A lower bound worked in full for tetrafluoroethylene (C₂F₄) with C1–C2 at 2.7 Å, (4e, 4o)

The model geometry is planar D2h, with these bond lengths in Å: C1–F1, C1–F2, C2–F3, C2–F4 1.32; C1–C2 1.33. Angle: F1–C1–C2 124°. From there C1–C2 is set to 2.7 Å, the pieces moving rigidly. H is the Coulomb Hamiltonian of 4 electrons in the 4 natural orbitals of a ¹Ag CASSCF/6-31G solution, with 22 inner orbitals (5 ag, 1 b₁g, 1 b₂g, 4 b₃g, 1 au, 5 b₁u, 4 b₂u, 1 b₃u) kept full.

Orbitals (D2h labels; main atomic weights):
1 (ag): σ(C1–C2); C 2s 60%, C 2p 37%
2 (b₁u): σ*(C1–C2); C 2s 66%, C 2p 29%
3 (b₃u): mixed π; C 2p 86%, F 2p 13%
4 (b₂g): π*(C1–C2); C 2p 86%, F 2p 13%

With E_pq = Σ_σ a†_pσ a_qσ, and leaving out the constant energy of the nuclei and inner orbitals, H = Σ h_pq E_pq + ½ Σ (pq|rs)(E_pq E_rs − δ_qr E_ps). The integrals below, rounded to whole millihartrees (mEh), define this finite model, whose lower bounds say nothing about the continuum. Those not related to them by permutation symmetry are zero.
h₁₁ = −1783, h₂₂ = −1661, h₃₃ = −1364, h₄₄ = −1350
(11|11) = 464, (22|22) = 473, (33|33) = 388, (44|44) = 403, (11|22) = 465, (11|33) = 382, (11|44) = 385, (22|33) = 393, (22|44) = 398, (33|44) = 395
(12|12) = 199, (13|13) = 47, (14|14) = 40, (23|23) = 46, (24|24) = 52, (34|34) = 212
(12|34) = 172, (13|24) = 49, (14|23) = 43

Enclose its lowest singlet energy E by a trial state and a certificate short enough to check.

Energy bounds are rounded outwards (lower ones down, upper ones up), and floors on eigenvalues and the certificate's constant are rounded down. Gaps come from the printed energies.

The determinant Φ with occupations |2200⟩ has E₀ = 2h₁₁ + 2h₂₂ + (11|11) + (22|22) + 4(11|22) − 2(12|12) = −4489. These orthogonal functions have its spin:
E₃₁E₄₂Φ, with squared norm 4 and coupling to Φ 4(13|24) − 2(14|23) = 110
E₃₂²Φ/2, with coupling to Φ (23|23) = 46, lies −2h₂₂ + 2h₃₃ − (22|22) + (33|33) − 4(11|22) + 4(11|33) + 2(12|12) − 2(13|13) = 481 above it
E₄₁²Φ/2, with coupling to Φ (14|14) = 40
On Φ and these, H − E₀ has the lower triangle [0; 110, 2398; 46, −430, 481; 40, −430, 0, 831]. The coefficients 1, −0.09, −0.17, −0.09 give E ≤ −4489 − 22.7082/1.0694 ≤ −4510.23. Full CI, which is numerically exact, gives E ≤ −4525.191, so the correlation energy E₀ − E is 36.191 mEh.

On 4 electrons, H is a sum over pairs of K = (h + h′)/3 + v, where h and h′ act on the pair's two electrons and v is their repulsion. A singlet has on average 3 singlet and 3 triplet pairs. Each costs at least K's lowest eigenvalue for its spin (the D condition). The normalized pair 11 has 2×(−1783)/3 + 464 = −724.7, and 12 has (−1783 − 1661)/3 + 465 ± 199. Here are K's blocks, as rounded lower triangles, each with a floor on its eigenvalues that was proved by exact elimination.
Singlet 11, 22, 33, 44: [−724.7; 199.0, −634.3; 47.0, 46.0, −521.3; 40.0, 52.0, 212.0, −497.0] ≥ −883.9
Singlet 12, 34: [−484.0; 92.0, −297.7] ≥ −521.8
Singlet 13, 24: [−620.0; 215.0, −553.7] ≥ −804.4
Singlet 14, 23: [−619.3; 221.0, −569.3] ≥ −816.8
Triplet 12, 34: [−882.0; 6.0, −721.7] ≥ −882.3
Triplet 13, 24: [−714.0; 129.0, −657.7] ≥ −817.9
Triplet 14, 23: [−699.3; 123.0, −661.3] ≥ −804.8
So E ≥ −3×883.9 − 3×882.3 = −5298.6, a gap of 2137% of the correlation energy.

Holes give the Q condition. The full shell has the Fock elements F₁₁ = −1783 + 464 + 2×465 − 199 + 2×382 − 47 + 2×385 − 40 = 859, F₂₂ = −1661 + 473 + 2×465 − 199 + 2×393 − 46 + 2×398 − 52 = 1027, F₃₃ = −1364 + 388 + 2×382 − 47 + 2×393 − 46 + 2×395 − 212 = 1059 and F₄₄ = −1350 + 403 + 2×385 − 40 + 2×398 − 52 + 2×395 − 212 = 1105, and the energy tr(h + F) = −2108. Its 4 holes have −F for h and the same repulsion, and form 3 singlet and 3 triplet pairs.
Singlet 11, 22, 33, 44: [−108.7; 199.0, −211.7; 47.0, 46.0, −318.0; 40.0, 52.0, 212.0, −333.7] ≥ −538.3
Singlet 12, 34: [35.3; 92.0, −114.3] ≥ −158.1
Singlet 13, 24: [−210.3; 215.0, −260.7] ≥ −452.0
Singlet 14, 23: [−229.7; 221.0, −256.3] ≥ −464.5
Triplet 12, 34: [−362.7; 6.0, −538.3] ≥ −538.6
Triplet 13, 24: [−304.3; 129.0, −364.7] ≥ −467.0
Triplet 14, 23: [−309.7; 123.0, −348.3] ≥ −453.6
So E ≥ −2108 − 3×538.3 − 3×538.6 = −5338.7, a gap of 2248%.

Subtracting squares first does better. Let γ_pq = ⟨E_pq⟩ and Γ_pq,rs = Σ_στ ⟨a†_pσ a†_qτ a_sτ a_rσ⟩ = Γ_qp,sr = Γ_rs,pq in a real state, so that ⟨H⟩ = Σ h_pq γ_pq + ½ Σ (pr|qs) Γ_pq,rs. ‖B‖² is ⟨B†B⟩ summed over any spin components, and P†_pq = a†_p↑a†_q↓ + a†_q↑a†_p↓ (one term if p = q).
s₁ = ‖E₁₂ + 0.64E₃₄ + 0.62E₄₃ + 0.48E₂₁‖² = 0.2304γ₁₁ + γ₂₂ + 0.3844γ₃₃ + 0.4096γ₄₄ + 1.2304Γ₁₂,₂₁ + 0.794Γ₃₄,₄₃ + 0.96Γ₁₁,₂₂ + 1.8544Γ₁₃,₂₄ + 1.8752Γ₁₄,₂₃ + 0.7936Γ₃₃,₄₄
s₂ = ‖P†₁₁ + 0.91P†₂₂ + 0.19P†₃₃ + 0.16P†₄₄‖² = 1.8898 − γ₁₁ − 0.8281γ₂₂ − 0.0361γ₃₃ − 0.0256γ₄₄ + 0.5Γ₁₁,₁₁ + 0.41405Γ₂₂,₂₂ + 0.01805Γ₃₃,₃₃ + 0.0128Γ₄₄,₄₄ + 0.91Γ₁₁,₂₂ + 0.19Γ₁₁,₃₃ + 0.16Γ₁₁,₄₄ + 0.1729Γ₂₂,₃₃ + 0.1456Γ₂₂,₄₄ + 0.0304Γ₃₃,₄₄
s₃ = ‖E₂₄ + 0.88E₁₃ + 0.2E₃₁ + 0.2E₄₂‖² = 0.04γ₁₁ + 0.04γ₂₂ + 0.7744γ₃₃ + γ₄₄ + 0.8144Γ₁₃,₃₁ + 1.04Γ₂₄,₄₂ + 0.352Γ₁₁,₃₃ + 0.752Γ₁₂,₃₄ + 1.84Γ₁₄,₃₂ + 0.4Γ₂₂,₄₄
s₄ = ‖E₁₄ + 0.98E₂₃ + 0.2E₃₂ + 0.17E₄₁‖² = 0.0289γ₁₁ + 0.04γ₂₂ + 0.9604γ₃₃ + γ₄₄ + 1.0289Γ₁₄,₄₁ + 1.0004Γ₂₃,₃₂ + 0.34Γ₁₁,₄₄ + 0.7332Γ₁₂,₄₃ + 2.028Γ₁₃,₄₂ + 0.392Γ₂₂,₃₃
s₅ = ‖E₁₃ − 0.89E₂₄ + 0.03E₄₂ − 0.01E₃₁‖² = 0.0001γ₁₁ + 0.0009γ₂₂ + γ₃₃ + 0.7921γ₄₄ + 1.0001Γ₁₃,₃₁ + 0.793Γ₂₄,₄₂ − 0.02Γ₁₁,₃₃ + 0.0778Γ₁₂,₃₄ − 1.7806Γ₁₄,₃₂ − 0.0534Γ₂₂,₄₄
s₆ = ‖E₂₃ − 0.99E₁₄ + 0.03E₄₁ − 0.01E₃₂‖² = 0.0009γ₁₁ + 0.0001γ₂₂ + γ₃₃ + 0.9801γ₄₄ + 0.981Γ₁₄,₄₁ + 1.0001Γ₂₃,₃₂ − 0.0594Γ₁₁,₄₄ + 0.0798Γ₁₂,₄₃ − 1.9806Γ₁₃,₄₂ − 0.02Γ₂₂,₃₃

In ⟨H⟩ − 175.6s₁ − 30s₂ − 71.5s₃ − 57.8s₄ − 15.7s₅ − 8s₆, these coefficients change:
constant: −1.8898×30 ≥ −56.7
γ₁₁: −1783 − 0.2304×175.6 + 30 − 0.04×71.5 − 0.0289×57.8 − 0.0001×15.7 − 0.0009×8 ≈ −1798
γ₂₂: −1661 − 175.6 + 0.8281×30 − 0.04×71.5 − 0.04×57.8 − 0.0009×15.7 − 0.0001×8 ≈ −1816.94
γ₃₃: −1364 − 0.3844×175.6 + 0.0361×30 − 0.7744×71.5 − 0.9604×57.8 − 15.7 − 8 ≈ −1565
γ₄₄: −1350 − 0.4096×175.6 + 0.0256×30 − 71.5 − 57.8 − 0.7921×15.7 − 0.9801×8 ≈ −1570.73
Γ₁₁,₁₁: 232 − 0.5×30 = 217
Γ₁₂,₂₁: 199 − 1.2304×175.6 ≈ −17.06
Γ₁₃,₃₁: 47 − 0.8144×71.5 − 1.0001×15.7 ≈ −26.93
Γ₁₄,₄₁: 40 − 1.0289×57.8 − 0.981×8 ≈ −27.32
Γ₂₂,₂₂: 236.5 − 0.41405×30 ≈ 224.08
Γ₂₃,₃₂: 46 − 1.0004×57.8 − 1.0001×8 ≈ −19.82
Γ₂₄,₄₂: 52 − 1.04×71.5 − 0.793×15.7 ≈ −34.81
Γ₃₃,₃₃: 194 − 0.01805×30 ≈ 193.46
Γ₃₄,₄₃: 212 − 0.794×175.6 ≈ 72.57
Γ₄₄,₄₄: 201.5 − 0.0128×30 ≈ 201.12
Γ₁₁,₂₂: 199 − 0.96×175.6 − 0.91×30 ≈ 3.12
Γ₁₁,₃₃: 47 − 0.19×30 − 0.352×71.5 + 0.02×15.7 ≈ 16.45
Γ₁₁,₄₄: 40 − 0.16×30 − 0.34×57.8 + 0.0594×8 ≈ 16.02
Γ₁₂,₃₄: 98 − 0.752×71.5 − 0.0778×15.7 ≈ 43.01
Γ₁₂,₄₃: 86 − 0.7332×57.8 − 0.0798×8 ≈ 42.98
Γ₁₃,₂₄: 344 − 1.8544×175.6 ≈ 18.37
Γ₁₃,₄₂: 86 − 2.028×57.8 + 1.9806×8 ≈ −15.37
Γ₁₄,₂₃: 344 − 1.8752×175.6 ≈ 14.71
Γ₁₄,₃₂: 98 − 1.84×71.5 + 1.7806×15.7 ≈ −5.6
Γ₂₂,₃₃: 46 − 0.1729×30 − 0.392×57.8 + 0.02×8 ≈ 18.32
Γ₂₂,₄₄: 52 − 0.1456×30 − 0.4×71.5 + 0.0534×15.7 ≈ 19.87
Γ₃₃,₄₄: 212 − 0.7936×175.6 − 0.0304×30 ≈ 71.73
Sharing each, unrounded, among its equal moments gives new integrals, and a new K.
Singlet 11, 22, 33, 44: [−764.66; 3.12, −763.14; 16.45, 18.32, −656.42; 16.02, 19.87, 71.73, −644.92] ≥ −767.53
Singlet 12, 34: [−757.04; 43.00, −577.67] ≥ −766.82
Singlet 13, 24: [−765.93; 1.50, −766.04] ≥ −767.49
Singlet 14, 23: [−765.23; 4.56, −754.14] ≥ −766.87
Triplet 12, 34: [−722.92; 0.01, −722.82] ≥ −722.93
Triplet 13, 24: [−712.07; 16.87, −696.42] ≥ −722.85
Triplet 14, 23: [−710.59; 10.16, −714.49] ≥ −722.89
So E ≥ −56.7 − 3×767.53 − 3×722.93 = −4528.08, a gap of 8.0%, and with the short trial state −4528.08 ≤ E ≤ −4510.23.

What each square buys, with the weights optimized afresh each time:
square | E ≥ with those up to it | E ≥ with all but it
s₁ | −4646.6 | −5043
s₂ | −4603.3 | −4576.5
s₃ | −4577.4 | −4597.5
s₄ | −4535.5 | −4576.6
s₅ | −4527.8 | −4535.3
s₆ | −4527.1 | −4527.8

A semidefinite program over all squares of aa, a†a† and a†a (DQG) certifies −4525.306 (a gap of 0.32%, in 0.03 s). Adding T1 and T2′, the sums of two squares of cubic operators whose three-electron terms cancel, gives −4525.193 (within 0.002 mEh).